18 strictly correlated dipoles in a Gaussian dot

In the continuous plane, 18 dipoles have a density ρ ∝ exp(−r²). Pairs at distance d repel with w = 1/d³. V is the least mean repulsion of any plan, a joint distribution of the 18 positions with density ρ.

Bounds on V are rounded outwards (lower ones down, upper ones up), and percentages come from the printed numbers unless stated otherwise.

A first bound uses only ∫r²ρ = 18·1 = 18. As Σ_{i<j} d² = 18Σ|r_i|² − |Σr_i|², the mean d² of the 153 pairs is at most (2/17)·18 ≈ 2.12, and since w is falling and convex in d², V is at least 153 times w at that d²: V ≥ 49.

Upper bounds. The mean number N(r) within r is 1, 2, … at r = 0.239, 0.343, 0.427, 0.501, 0.570, 0.637, 0.702, 0.767, 0.833, 0.901, 0.972, 1.05, 1.13, 1.23, 1.34, 1.48, 1.70. Cut ρ into 1800 thin annuli of equal weight, deal them into 100 equally likely configurations, optimize each one's angles and rotate it at random. Placing dipoles at N(r) = t, 1 + t, 2 + t, … for 0 < t < 1 gives V ≤ 269.44, the zigzag t, 2 − t, 2 + t, 4 − t, 4 + t, … gives 265.12, and annealing the deal gives 263.11 (10 s).

Lower bounds. Suppose w ≥ g = u(r) + u(r′) + Σ_{l≤L} K_l(r, r′) cos lθ at all radii and mutual angles θ, where each kernel K_l is positive semidefinite. Summed over all pairs and self-pairs, its term is a sum of squared multipole moments, which average at least those of ρ (zero for l > 0). So V ≥ 17∫ρu + ½∬ρρK₀ − ½Σ∫ρK_l(r, r). A semidefinite program finds g in 20 radial splines, and interval arithmetic checks it everywhere, lowering it slightly where needed. Gaps to the best plan are relative to its repulsion:
L | unknowns | V ≥ | gap | time | g at r = r′ = 0.83
0 | 210 | 77.66 | 70% | 5 s | 0.219
1 | 420 | 150.77 | 43% | 7 s | 0.610 + 0.737 cos θ
2 | 630 | 200.73 | 24% | 9 s | 1.179 + 1.792 cos θ + 0.831 cos 2θ
3 | 840 | 232.22 | 12% | 16 s | 1.850 + 2.960 cos θ + 1.789 cos 2θ + 0.734 cos 3θ
4 | 1050 | 249.09 | 5.3% | 18 s | 2.511 + 4.091 cos θ + 2.704 cos 2θ + 1.458 cos 3θ + 0.552 cos 4θ
6 | 1470 | 260.06 | 1.2% | 26 s | 3.547 + 5.882 cos θ + 4.197 cos 2θ + 2.666 cos 3θ + 1.465 cos 4θ + 0.647 cos 5θ + 0.204 cos 6θ
8 | 1890 | 260.83 | 0.87% | 33 s | 3.729 + 6.179 cos θ + 4.463 cos 2θ + 2.881 cos 3θ + 1.646 cos 4θ + 0.802 cos 5θ + 0.309 cos 6θ + 0.072 cos 7θ + 0.002 cos 8θ
12 | 2730 | 260.98 | 0.81% | 70 s | 3.714 + 6.146 cos θ + 4.422 cos 2θ + 2.857 cos 3θ + 1.631 cos 4θ + 0.798 cos 5θ + 0.308 cos 6θ + 0.082 cos 7θ + 0.008 cos 8θ + 0.008 cos 9θ + 0.013 cos 10θ + 0.014 cos 11θ + 0.007 cos 12θ

So 260.98 ≤ V ≤ 263.11. What follows is uncertified. In the best plan, multipole fluctuations account for 6% of the unrounded gap (l = 1), 6% (l = 2), 7% (l = 3), 3% (l = 4), 2% (l = 5) and 2% (l = 6). The rest is any other l, w − g on the plan's pairs, and discretization.

The bound's derivative approximates the Kantorovich potential v = δV/δρ; a trap −v would balance the repulsion. The last three columns are averages over the best plan, for a dipole at r and for the count within r:
r | N(r) | ρ | v − v(2.1) | outward force | distance to nearest neighbour | count's variance
0.11 | 0.22 | 5.7 | 90.8 | 33 | 0.43 | 0.2
0.18 | 0.57 | 5.5 | 88.0 | 51 | 0.44 | 0.2
0.38 | 2.42 | 5.0 | 74.4 | 88 | 0.44 | 0.5
0.52 | 4.26 | 4.4 | 61.6 | 96 | 0.47 | 0.4
0.65 | 6.20 | 3.8 | 49.4 | 93 | 0.49 | 0.5
0.77 | 8.05 | 3.2 | 38.8 | 84 | 0.52 | 0.6
0.9 | 9.99 | 2.5 | 28.8 | 70 | 0.55 | 0.7
1 | 11.38 | 2.1 | 22.4 | 58 | 0.58 | 0.4
1.2 | 13.74 | 1.4 | 13.1 | 37 | 0.66 | 1.0
1.4 | 15.46 | 0.81 | 7.35 | 22 | 0.78 | 0.3
1.8 | 17.30 | 0.22 | 1.76 | 8.2 | 0.98 | 0.5
2.1 | 17.78 | 0.070 | 0 | 4.2 | 1.2 | 0.2

How closely the rounded series for g follow w at r = r′ = 0.83:
θ | w | L = 1 | L = 2 | L = 4 | L = 12
15° | 98.307 | 1.322 | 3.630 | 10.111 | 16.460
30° | 12.609 | 1.248 | 3.146 | 7.130 | 9.384
45° | 3.901 | 1.131 | 2.446 | 3.821 | 3.899
60° | 1.749 | 0.979 | 1.660 | 1.471 | 1.647
75° | 0.969 | 0.801 | 0.923 | 0.473 | 0.964
90° | 0.618 | 0.610 | 0.348 | 0.359 | 0.617
105° | 0.438 | 0.419 | −0.004 | 0.417 | 0.436
120° | 0.337 | 0.242 | −0.133 | 0.296 | 0.337
150° | 0.243 | −0.028 | 0.043 | 0.044 | 0.238
180° | 0.219 | −0.127 | 0.218 | 0.218 | 0.198

Each program's dual is a relaxed pair distribution. In any plan 18 + 2⟨Σ_{i<j} cos lθ⟩ is a mean square, but these distributions need to keep it nonnegative only for l ≤ L:
l | L = 1 | L = 2 | L = 4 | L = 12 | plan
1 | 0.2 | 0.5 | 0.1 | 0.2 | 0.5
2 | −279 | 0.4 | 1.9 | 0.4 | 0.7
3 | 65 | −262 | 1.3 | 4 | 3.0
4 | 299 | 85 | 2.4 | 2.6 | 2.9
5 | −58 | 37 | −199 | 1.8 | 6
6 | −234 | 251 | 103 | 22 | 13